Counting the bound states of a Molière-type screened nucleus

In the continuum in three dimensions, H = −½∇² + V(r) in atomic units, with V(r) = −50(0.35e^(−r) + 0.55e^(−4r) + 0.1e^(−20r))/r. For E = 0, −30 and −100, limit the number N(ℓ) of levels below E with angular momentum ℓ, and the total Σ(2ℓ + 1)N(ℓ).

Limits and their constants are rounded outwards to the digits shown (lower ones down, upper ones up), before being turned into whole counts. The tables' limits and the percentages come from the printed numbers.

In t = ln r, N(ℓ) counts the levels of −d²/dt² − q below −λ², where λ = ℓ + ½ and q = r²(E − V)/0.5. At E = 0, q = 5r(7 + 11e^(−3r) + 2e^(−19r))e^(−r), which peaks at r ≈ 0.64. As q ≤ 14.54 ≤ 4.5², only ℓ ≤ 3 can count (Hardy). Each nodal interval needs its own share of ∫q₊^p dt, where q₊ = max(q, 0) (Bargmann for p = 1, otherwise Glaser–Martin–Grosse–Thirring):
∫q₊ dt = 197/4 = 49.25, times 1/2, gives N ≤ 24.63/λ
∫q₊² dt = 686885/1344 ≈ 511.08, times 3/16, gives N ≤ 95.83/λ³
∫q₊⁴ dt ≈ 78109, times 945/8192, gives N ≤ 9011/λ⁷
∫√q₊ dt ≈ 18.637, times 2/π, gives N ≤ 11.87, as V is monotonic (Calogero–Cohn)
Solvable wells in t, with y ∝ r^b, give both limits. Morse's c + A(2y − y²) has ⌈(√A − √(λ² − c))/|b| − ½⌉ levels. Pöschl and Teller's c + Ay/(1 + y)² has ⌈(√(A + b²/4) − 2√(λ² − c))/b − ½⌉ levels. A negative count means none. Interval arithmetic proves:
(a) Aimed at ℓ = 2, y = (r/0.69)^(1/4) allows q ≥ −35.86 + 50(2y − y²), so N ≥ ⌈27.784 − 4√(λ² + 35.86)⌉.
(b) Aimed at ℓ = 0, y = √(r/0.88) allows q ≥ −2.72 + 16(2y − y²), so N ≥ ⌈7.500 − 2√(λ² + 2.72)⌉.
(c) Aimed at ℓ = 2, y = (r/0.6)^(5/4) allows q ≤ 2.51 + 52y/(1 + y)², so N ≤ ⌈5.291 − 8√(λ² − 2.51)/5⌉ for λ² > 2.51.
(d) Aimed at ℓ = 0, y = r/0.59 allows q ≤ 60y/(1 + y)², so N ≤ ⌈7.263 − 2λ⌉.
The table has the three integral limits that depend on λ, which are to be rounded down, and the lettered ones, which are to be rounded up. Then come the range that all the limits prove, Calogero and Cohn's included, and the true N from a validated node count.
ℓ | p=1 | p=2 | p=4 | (a) | (b) | (c) | (d) | proved | N
0 | 49.3 | 767 | 1160000 | 3.74 | 4.05 | none | 6.27 | 5–7 | 5
1 | 16.5 | 28.4 | 528 | 3.09 | 3.04 | none | 4.27 | 4–5 | 4
2 | 9.86 | 6.14 | 14.8 | 1.82 | 1.51 | 2.20 | 2.27 | 2–3 | 2
3 | 7.04 | 2.24 | 1.41 | 0.03 | −0.24 | 0.30 | 0.27 | 1 | 1
The total, 34, is bracketed by 5 + 12 + 10 + 7 = 34 and 7 + 15 + 15 + 7 = 44. For ℓ ≤ 3, Bargmann alone allows 191, and all the integrals 81. Numerically, as λ rises from ½, N drops at λ ≈ 1.154, 1.824, 2.451, 3.035 and 3.568. These have Σλ ≈ 12.032 and Σλ³ ≈ 95.708, which are 49% and 99.9% of their Lieb–Thirring limits, 24.63 and 95.83.

At E = −30, q = 5r(−12r + 7e^(−r) + 11e^(−4r) + 2e^(−20r)), which peaks at r ≈ 0.21 and vanishes at 0.488. As q ≤ 8.34 ≤ 3.5², only ℓ ≤ 2 can count. The integrals are about 18.6684, 105.58, 5077.5 and 9.9042, so N ≤ 9.335/λ, 19.80/λ³, 585.8/λ⁷ and 6.31.
(a) Aimed at ℓ = 0, y = r/0.21 allows q ≥ 8.3(2y − y²), so N ≥ ⌈2.380 − λ⌉.
(b) Aimed at ℓ = 0, y = (r/0.21)^(3/4) allows q ≤ 0.04 + 8.3(2y − y²), so N ≤ ⌈3.342 − 4√(λ² − 0.04)/3⌉.
ℓ | p=1 | p=2 | p=4 | (a) | (b) | proved | N
0 | 18.7 | 159 | 75000 | 1.88 | 2.74 | 2–3 | 3
1 | 6.23 | 5.87 | 34.3 | 0.88 | 1.36 | 1–2 | 2
2 | 3.74 | 1.27 | 0.96 | −0.12 | 0.02 | 0 | 0
The total, 9, is bracketed by 2 + 3 = 5 and 3 + 6 = 9.

At E = −100, q = 5r(−40r + 7e^(−r) + 11e^(−4r) + 2e^(−20r)), which peaks at r ≈ 0.11 and vanishes at 0.242. As q ≤ 5.06 ≤ 2.5², only ℓ ≤ 1 can count. The integrals are about 10.690, 36.355, 639.95 and 7.3730, so N ≤ 5.345/λ, 6.817/λ³, 73.83/λ⁷ and 4.70.
(a) Aimed at ℓ = 0, y = r/0.11 allows q ≥ 5(2y − y²), so N ≥ ⌈1.736 − λ⌉.
(b) Aimed at ℓ = 0, y = (r/0.11)^(3/4) allows q ≤ 5.2(2y − y²), so N ≤ ⌈2.541 − 4λ/3⌉.
ℓ | p=1 | p=2 | p=4 | (a) | (b) | proved | N
0 | 10.7 | 54.6 | 9460 | 1.23 | 1.88 | 2 | 2
1 | 3.57 | 2.02 | 4.33 | 0.23 | 0.55 | 1 | 1
The total is exactly 2 + 3 = 5.